Rydberg blockade on a 48-site patch of the honeycomb lattice, at detuning Δ = 0

48 atoms sit on a triangular grid of spacing 1 (dots are empty):
 .   .   1   .   .   .   2   .   .
   3   4   .   .   .   .   5   6
 7   .   8   9   .  10  11   .  12
  13  14   .  15  16   .  17  18
19   .  20  21   .  22  23   .  24
  25  26   .  27  28   .  29  30
 .   .  31  32   .  33  34   .   .
  35  36   .  37  38   .  39  40
 .   .  41  42   .  43  44   .   .
   .   .   .  45  46   .   .   .
 .   .   .  47   .  48   .   .   .
A radius of 2.3 blockades 213 pairs. No such pair may be doubly excited. In units of half the Rabi frequency, H = −Σ σˣᵢ − Δk on the allowed configurations, where k counts excited atoms and Δ = 0. Bound the lowest energy E₀.

Bounds, including those on Hψ/ψ, ⟨k⟩ and the cliques' levels, are rounded outwards (lower ones down, upper ones up). Widths come from the printed bounds.

Keeping the blockade only inside the cliques {1,3,4}, {2,5,6}, {7,13,19}, {8,9,14,15,20,21}, {10,11,16,17,22,23}, {12,18,24}, {25,26,31,35,36}, {27,28,32,33,37,38}, {29,30,34,39,40}, {41,42,45,47}, {43,44,46,48} enlarges the space, which can only lower the energy. Each clique is then a superatom whose drive grows as √size, with lowest level −√6 > −2.45, −√5 > −2.237, −√4 = −2 and −√3 > −1.733, so E₀ ≥ −3×2.45 − 2×2.237 − 2×2 − 4×1.733 = −22.756. Keeping it inside the larger parts {1…24} and {25…48}, with 1948 and 1457 states, certified diagonalization gives E₀ ≥ −9.448 − 9.062 = −18.51.

Off-diagonal elements are ≤ 0, so E₀ ≥ min Hψ/ψ for any ψ > 0 (Barta). The N(k) configurations with k excitations leave at most F(k) atoms free to be excited. Take ψ = 0.48ᵏ. Then Hψ/ψ (last column) is lowest for an excited set that leaves the most free:
k | N | such a set | F | −k/0.48 − 0.48F ≥
0 | 1 | {} | 48 | −23.04
1 | 48 | {1} | 43 | −22.73
2 | 915 | {1,7} | 39 | −22.89
3 | 8992 | {1,2,7} | 34 | −22.57
4 | 49,594 | {1,2,7,12} | 30 | −22.74
5 | 157,352 | {1,2,7,12,25} | 24 | −21.94
6 | 284,377 | {1,6,7,10,24,40} | 20 | −22.1
7 | 281,318 | {1,2,7,12,15,23,40} | 15 | −21.79
8 | 141,117 | {1,2,7,12,15,23,25,40} | 10 | −21.47
9 | 31,312 | {1,2,7,12,15,23,38,40,48} | 6 | −21.63
10 | 2416 | {1,2,7,16,20,33,35,40,42,48} | 3 | −22.28
11 | 46 | {1,2,7,12,15,23,25,32,40,43,47} | 0 | −22.92
So this ψ gives E₀ ≥ −23.04. From above, ψ = 0.4ᵏ weights the rows by N×0.16ᵏ, mostly k = 1 (6.2%), k = 2 (19.0%), k = 3 (29.8%), k = 4 (26.3%), k = 5 (13.4%) and k = 6 (3.9%). The unrounded weights give ⟨k⟩ ≥ 3.334, so E₀ ≤ −(2/0.4)⟨k⟩ ≤ −16.67.

Now let ψ be any function of k. Barta gives E₀ ≥ −22.18 if every ratio r(k) = ψ(k+1)/ψ(k) has F(k)r(k) ≤ 22.18 − k/r(k−1). Rounding each down:
  r(0) = 22.18/48 → 0.462
  r(1) = (22.18 − 1/0.462)/43 → 0.4654
  r(2) = (22.18 − 2/0.4654)/39 → 0.4585
  r(3) = (22.18 − 3/0.4585)/34 → 0.4599
  r(4) = (22.18 − 4/0.4599)/30 → 0.4494
  r(5) = (22.18 − 5/0.4494)/24 → 0.4605
  r(6) = (22.18 − 6/0.4605)/20 → 0.4575
  r(7) = (22.18 − 7/0.4575)/15 → 0.4586
  r(8) = (22.18 − 8/0.4586)/10 → 0.4735
  r(9) = (22.18 − 9/0.4735)/6 → 0.5287
  r(10) = (22.18 − 10/0.5287)/3 → 1.0885
and finally 22.18 − 11/1.0885 ≈ 12 ≥ 0. This is a tridiagonal eigenproblem with squared off-diagonals (k+1)F(k) = 48, 86, 117, 136, 150, 144, 140, 120, 90, 60, 33. Rayleigh's upper bound replaces F(k) by its mean (k+1)N(k+1)/N(k), giving 48, 76.3, 88.4, 88.2, 79.3, 65.1, 48.5, 32.1, 18.0, 7.72, 2.30.

Barta's and Rayleigh's bounds, each optimized separately, with parameters counted after symmetry and widths relative to the 16.7 that driving provably gains:
  ψ(k), from the two tridiagonal eigenvalues (11 parameters): [−22.18, −16.70], 33%
The larger parts do better from below, and narrow that to [−18.51, −16.70], 11%.

Elsewhere ψ(k) gives [−9.72, −8.50] at Δ = −4, [−34.66, −25.81] at Δ = 2 and [−221.64, −220.11] at Δ = 20. For large Δ the ends approach −11Δ − 33/Δ and −11Δ − 2.30/Δ.